Temple and Schur bounds for Fe₄ as a sulfide-bridged chain

All 4 sites are Fe²⁺ (s = 2). H = Σ J Sᵢ·Sⱼ over 3 bonds (model values, cm⁻¹):
J = 55 on 1–2, 2–3
J = 50 on 3–4
Bound E(S), the lowest energy of total spin S, and find the ground state's spin.

Bounds are rounded outwards (lower ones down, upper ones up), and the squared elements w and the terms of Schur's sum are rounded up. Errors and differences come from the printed numbers.

With S(…) summing spins, H is H₀ = 55 S(1,3)·S₂ plus V = 50 S₃·S₄. If S(1,3) and S(1,2,3) have spins a and b, H₀ has Kambe's levels ε = −27.5 a(a+1) + 27.5 b(b+1) − 165. Also 50 S₃·S₄ ≥ −50×2×(2 + 1) = −300.

By Weyl, a sector's nth level is at least its nth ε − 300; ρ is this bound for n = 2. Its first Kambe state has ⟨H⟩ = η ≥ E, where each bond of V adds J × projection factors × the dot product of the groups it joins. V's squared elements w to other states follow from 6j symbols, and only nonzero ones are listed. Temple gives E ≥ η − Σw/(ρ − η) if η < ρ. The Schur complement gives E ≥ L if L < ρ and Σ w/(ε − 300 − L) ≤ η − L.

S = 0, 5 multiplets: (a, b) = (4, 2) at ε = −550, (3, 2) at −330, (2, 2) at −165, (1, 2) at −55, …
  η = −550 + 50×(5/6)×(−6) = −800, and ρ = −630.
  To (3, 2) at −330: w = 50²×9/7 < 3215
  Temple: E ≥ −800 − 3215/170 ≥ −819.0.
  Schur: L = −817.2 works, as 3215/187.2 ≤ 17.18 ≤ 17.2.

S = 1, 12 multiplets: (a, b) = (4, 2) at ε = −550, (3, 1) at −440, (4, 3) at −385, (3, 2) at −330, …
  η = −550 + 50×(5/6)×(−5) = −2275/3, between −758.34 and −758.33, and ρ = −740.
  To (3, 1) at −440: w = 50²×81/70 < 2893
  To (4, 3) at −385: w = 50²×5/9 < 1389
  To (3, 2) at −330: w = 50²×25/28 < 2233
  To (3, 3) at −165: w = 50²×1/105 < 23.81
  Temple: E ≥ −758.34 − 6538.81/18.33 ≥ −1115.1, worse than Weyl's −850.
  Schur: L = −817.9 works, as 2893/77.9 + 1389/132.9 + 2233/187.9 + 23.81/352.9 ≤ 37.14 + 10.46 + 11.89 + 0.07 = 59.56 ≤ 59.56.

S = 2, 16 multiplets: (a, b) = (4, 2) at ε = −550, (3, 1) at −440, (4, 3) at −385, (2, 0) at −330, …
  η = −550 + 50×(5/6)×(−3) = −675, and ρ = −740.
  To (3, 1) at −440: w = 50²×27/10 = 6750
  To (4, 3) at −385: w = 50²×10/7 < 3571.5
  To (3, 2) at −330: w = 50²×9/28 < 803.58
  To (3, 3) at −165: w = 50²×6/245 < 61.225
  Temple fails, as η ≥ ρ.
  Schur: L = −808 works, as 6750/68 + 3571.5/123 + 803.58/178 + 61.225/343 ≤ 99.265 + 29.037 + 4.515 + 0.179 = 132.996 ≤ 133.

S = 3, 17 multiplets: (a, b) = (4, 2) at ε = −550, (3, 1) at −440, (4, 3) at −385, (3, 2) at −330, …
  η = −550 + 0 = −550, and ρ = −740.
  To (3, 1) at −440: w = 50²×108/35 < 7715
  To (4, 3) at −385: w = 50²×15/7 < 5358
  To (3, 3) at −165: w = 50²×9/245 < 91.84
  Temple fails, as η ≥ ρ.
  Schur: L = −783.3 works, as 7715/43.3 + 5358/98.3 + 91.84/318.3 ≤ 178.18 + 54.51 + 0.29 = 232.98 ≤ 233.3.

Diagonalization certifies −810.3218 ≤ E(0) ≤ −810.3217. Errors from that upper end, relative to η − E ≈ −800 + 810.3217 = 10.3217, with Schur and Ritz keeping the lowest Kambe states exactly:
  Weyl: ≥ −850 (384%)
  Temple: ≥ −819.0 (84%)
  1 state: ≥ −817.2 (67%), ≤ −800 (100%)
  2 states: ≥ −810.69 (3.6%), ≤ −809.74 (5.6%)
  3 states: ≥ −810.338 (0.16%), ≤ −810.293 (0.28%)
  4 states: ≥ −810.3228 (0.011%), ≤ −810.3202 (0.015%)
Second-order perturbation theory, −800 − 3215/220 ≈ −814.6, is too low by 41% of η − E.

For other spins Weyl gives E(4) ≥ −850 from (4, 2), E(5) ≥ −685 from (4, 3), E(6) ≥ −465 from (4, 4), and no less for the rest. Schur improves that to E(4) ≥ −701.7. That leaves S = 0 and 1 open. With every sector diagonalized, E(0) ≤ −810.3217 and any other spin has E ≥ −785.73, so 0 is lowest, by at least 24.5917 cm⁻¹.